Closed-walk bounds for the Γ-matrix Kitaev model on a 1/3-depleted simple cubic lattice, K = (1, 1, 3)

Spins 3/2, each with five anticommuting Hermitian matrices Γ that square to 1, sit on an infinite simple cubic lattice with 1/3 of its sites removed. Its 3D cell has four sites (A1, A2, B, C), and B(1,0,0) is B shifted by (1,0,0) cells. Each cell's eight bonds form three symmetry classes:
class 1, K₁ = 1: A1–B, A1–B(1,0,0), A2–B, A2–B(−1,0,0) (making one-dimensional strands)
class 2, K₂ = 1: A1–A2(0,0,−1), A1–A2(1,0,−1) (making chains)
class 3, K₃ = 3: A1–C, A2–C(0,1,1) (making three-site paths)
A site uses a different Γ for each of its bonds in H = Σ K ΓᵢΓⱼ. Bound the ground-state energy per site, e, without assuming a flux sector.

Bounds are rounded outwards (lower ones down, upper ones up). Gaps come from the printed bounds.

Kitaev's mapping turns H into free Majorana fermions with conserved bond signs uᵢⱼ = −uⱼᵢ = ±1. For the best signs, e = −⟨|ε|⟩/2, averaged over the eigenvalues ε of Mᵢⱼ = iKuᵢⱼ. Row sums show |ε| ≤ 7. The moments μₙ = ⟨εⁿ⟩ count closed walks, and odd loops cancel against their reverses. Let w₁, w₂, w₃, w₄ be the mean product of iu around these loops, from −1 (π flux) to 1:
w₁: A1–B(1,0,0)–A1(1,0,0)–A2(1,0,−1), two squares a cell
w₂: A1–B–A2(1,0,0)–B(1,0,0), one square a cell
w₃: A1–B–A2–A1(0,0,1)–A2(1,0,0)–B(1,0,0), four hexagons a cell
w₄: A1–A2(0,0,−1)–B(0,0,−1)–A2(1,0,−1)–A1(1,0,0)–B(1,0,0), two hexagons a cell
With ΣK² = 13 at A1, 4 at B and 18 at C,
  μ₂ = 12
  μ₄ = 255 + 4w₁ + 2w₂
  μ₆ = 6033 + 234w₁ + 90w₂ + 12w₃ + 6w₄
  μ₈ = 149895 + 10584w₁ + 3564w₂ + 880w₃ + 440w₄ + 1428v
where −1 ≤ v ≤ 1 averages the 31 further loops a cell that 8 steps can trace.

Cauchy–Schwarz gives e ≥ −√μ₂/2 ≥ −1.7321. An even polynomial that touches t = |ε| from above at 2 and 5 uses more:
  5900 + 2211t² − 68t⁴ + t⁶ − 6860t = (t − 2)²(t − 5)²(59 + 14t + t²) ≥ 0.
Averaging gives 6860⟨|ε|⟩ ≤ 21125 − 38w₁ − 46w₂ + 12w₃ + 6w₄, which is at most 21227, at w₁ = −1, w₂ = −1, w₃ = 1 and w₄ = 1. So e ≥ −21227/13720 > −1.5472.

For a trial sector, take u = 1 along each bond as listed, but −1 on A1–A2(1,0,−1), A1(0,0,1)–B(1,0,1) and A2(0,0,1)–B(−1,0,1), repeated by (2,0,0), (1,1,0) and (1,0,1). Then w₁ = −1, w₂ = −1, w₃ = 1 and w₄ = 1, and this sector has μ₄ = 249 and μ₆ = 5727. Hölder's inequality gives e ≤ −√(μ₂³/μ₄)/2 ≤ −1.3171, and polynomials under |ε| of degree 8 and 32 give −1.4158 and −1.4974. An uncertified band sum is −1.5019.

Any even polynomial above |ε| on [0, 7] bounds e from below once every loop is given its worst flux. A linear program picks one of each degree, and Sturm's theorem checks it. The last two columns describe the uncertified optimum, and like the gap they use the loop relations.
degree | loop types | e ≥ | with loop relations | relative gap to −1.4974 | touches at t | w₁, w₂, w₃, w₄
2 | 0 | −1.7321 | −1.7321 | 16% | 3.5 | –
4 | 2 | −1.6550 | −1.6550 | 11% | 3.0, 7.0 | −1, −1
6 | 4 | −1.5416 | −1.5416 | 3.0% | 1.7, 4.8 | −1, −1, 1, 1
8 | 20 | −1.5368 | −1.5334 | 2.4% | 1.5, 4.8, 7.0 | −1, −1, 1, 1
10 | 66 | −1.5279 | −1.5187 | 1.4% | 1.3, 4.0, 5.1 | −1, −1, 1, 1
The 1866 loop relations at degree 10 are among the linear inequalities that follow when two loops' signs fix that of a third.

The best lower bound is the table's entry for degree 10 with loop relations, from a separate polynomial that isn't printed. So −1.5187 ≤ e ≤ −1.4974. The 0.0213 between the bounds is too wide for this energy argument to fix the sign of w₁, w₂ or w₃. Only w₁, w₂ and w₃ were tested in this way.